²²F in the d5/2–s1/2–d3/2 shell model with pairing and quadrupole forces

²²F is modelled as one proton and five neutrons outside an inert ¹⁶O core, in the finite basis of the orbits 0d5/2, 1s1/2 and 0d3/2 at ε = 0, 0.9 and 5.1 MeV. They interact only through isovector pairing of time-reversed states, with G = 0.5 MeV (so that a J = 0 pair in one orbit gains (j + ½)G), and the force −0.4 MeV·(r₁r₂/b²)² P₂(cos θ₁₂) between distinct nucleons, for oscillator orbitals of length b. Bound the ground-state energy E, the lowest of 1,290 levels.

Bounds are rounded outwards (lower ones down, upper ones up). Gaps come from the printed numbers.

Diagonal elements of the interaction V, in MeV:
d5/2–d5/2, J = 0…5: −2.62, −0.74, −0.11, 0.46, 0.56, −0.40
d5/2–s1/2, J = 2, 3: 0.16, −0.80 (T = 0) and −0.16, 0.80 (T = 1)
d5/2–d3/2, J = 1…4: −0.87, 0.30, 0.43, −0.40 (T = 0) and −0.70, −0.08, 0.80, −0.16 (T = 1)
s1/2–s1/2, J = 0, 1: −0.50, 0
s1/2–d3/2, J = 1, 2: −0.80, −0.16 (T = 0) and 0.80, 0.16 (T = 1)
d3/2–d3/2, J = 0…3: −1.98, −0.20, 0.59, −0.20
Between J = 0 pairs in d5/2, s1/2, d3/2, V ≈ [−2.62, −2.25, −1.57; −2.25, −0.50, −1.84; −1.57, −1.84, −1.98].

Average over all determinants of protons (d5/2)¹, neutrons (d5/2)⁵. Pair counts times means of the unrounded V, isospin 0 then 1, are (35/12)·(−0.160) + (145/12)·0.124 for d5/2–d5/2. With Σε = 0, this centroid gives E ≤ 1.04.

H is the sum over 15 pairs of V + (ε₁ + ε₂)/5, whose lowest eigenvalues, with their (J, T), are at least −5.003 (0, 1), −2.070 (1, 0), −1.621 (3, 0) and −1.364 (2, 1). So E ≥ 15·(−5.003) ≥ −75.05. By Yang's bound one pair state holds at most 6·20/(2·24) = 5/2 pairs, so filling the multiplets gives E ≥ (15/2)·(−5.003) + (15/2)·(−2.070) ≥ −53.05.

Minimizing ⟨H⟩ over two-body density matrices that obey necessary conditions gives a lower bound. Coupled to good angular momentum, the matrix has 63 entries, with ⟨T²⟩ ≥ 6. D, Q and G require ⟨O†O⟩ ≥ 0 for O = aa, a†a† and a†a, and T1 and T2 require ⟨O†O + OO†⟩ ≥ 0 for a†a†a† and a†a†a, in blocks labelled by the rank and isospin of O. Where a row's optimum clearly violates a block not yet imposed, one is named. The last row gives up isospin averaging, to fix exactly Z = 1 valence proton.
conditions | blocks, largest size | E ≥ | gap | violated eigenvalue | time
D | 10, 5 | −75.04 | 1614% | G(1, 0): −1.5 | 30 ms
DQ | 20, 5 | −75.04 | 1614% | G(1, 0): −1.5 | 40 ms
DG | 22, 8 | −13.20 | 221% | T2(5/2, 1/2): −0.076 | 50 ms
DQG | 32, 8 | −13.20 | 221% | T2(5/2, 1/2): −0.076 | 60 ms
+T1 | 45, 22 | −13.20 | 221% | T2(5/2, 1/2): −0.076 | 0.1 s
+T2 | 60, 66 | −10.33 | 156% | – | 0.8 s
+sharp Z | 64, 130 | −6.67 | 74% | – | 30 s
From above, Hartree–Fock (0.6 s) gives −1.13 and diagonalization (1,290 states, 80 ms) gives −3.40. So −6.67 ≤ E ≤ −3.40 MeV, with the lower bound from the +sharp Z row, whose own certificate isn't printed. Gaps to that upper bound are shares of 4.44 MeV, the trial state's gain below the centroid.

In the trial state, the DQG certificate's squares make up its gap of 9.80 MeV (G 69%, D 31%). Of its 12 G blocks, these matter most. Listed, from unrounded values, are the lowest eigenvalue at the DQ optimum, the MeV lost if the block is dropped, its squares' value in the trial state, and the main transitions in its leading square.
block | eigenvalue | loss | value | transitions
(1, 0) | −1.54 | 6.8 | 1.05 | 44% d3/2→d3/2, 32% d3/2→d5/2, 15% d5/2→d5/2
(3, 0) | −1.32 | 3.2 | 3.45 | 32% d5/2→d5/2, 26% s1/2→d5/2, 18% d5/2→s1/2
(2, 0) | −1.32 | 0.50 | 1.93 | 78% d3/2→d5/2, 13% d5/2→d5/2
(5, 0) | −1.14 | 0.11 | 0.22 | 100% d5/2→d5/2
(4, 0) | −0.76 | 0.0059 | 0.07 | 86% d3/2→d5/2, 13% d5/2→d3/2

The orbits' occupations (uncertified), and the number of pairs in the fullest J = 0 isotriplet, with I the total spin:
optimum | d5/2 | s1/2 | d3/2 | pairs | ⟨I²⟩
DQ | 3.41 | 1.54 | 1.05 | 15.00 | −139.7
DQG | 4.27 | 1.05 | 0.68 | 2.29 | 0.0
+T1 | 4.27 | 1.05 | 0.68 | 2.29 | 0.0
+T2 | 4.41 | 1.04 | 0.54 | 1.93 | 0.3
Hartree–Fock | 4.34 | 1.22 | 0.44 | 0.66 | 14.6
diagonalization | 3.95 | 1.58 | 0.47 | 0.98 | 0

With ⟨H⟩ ≤ −3.4 added, the last rung proves that the lowest state has, on average, 2.64 to 5.74 nucleons in d5/2, 0.02 to 2.60 in s1/2 and 0.00 to 1.83 in d3/2. So d5/2 holds at least 0.26 fewer than the 6 of simple filling.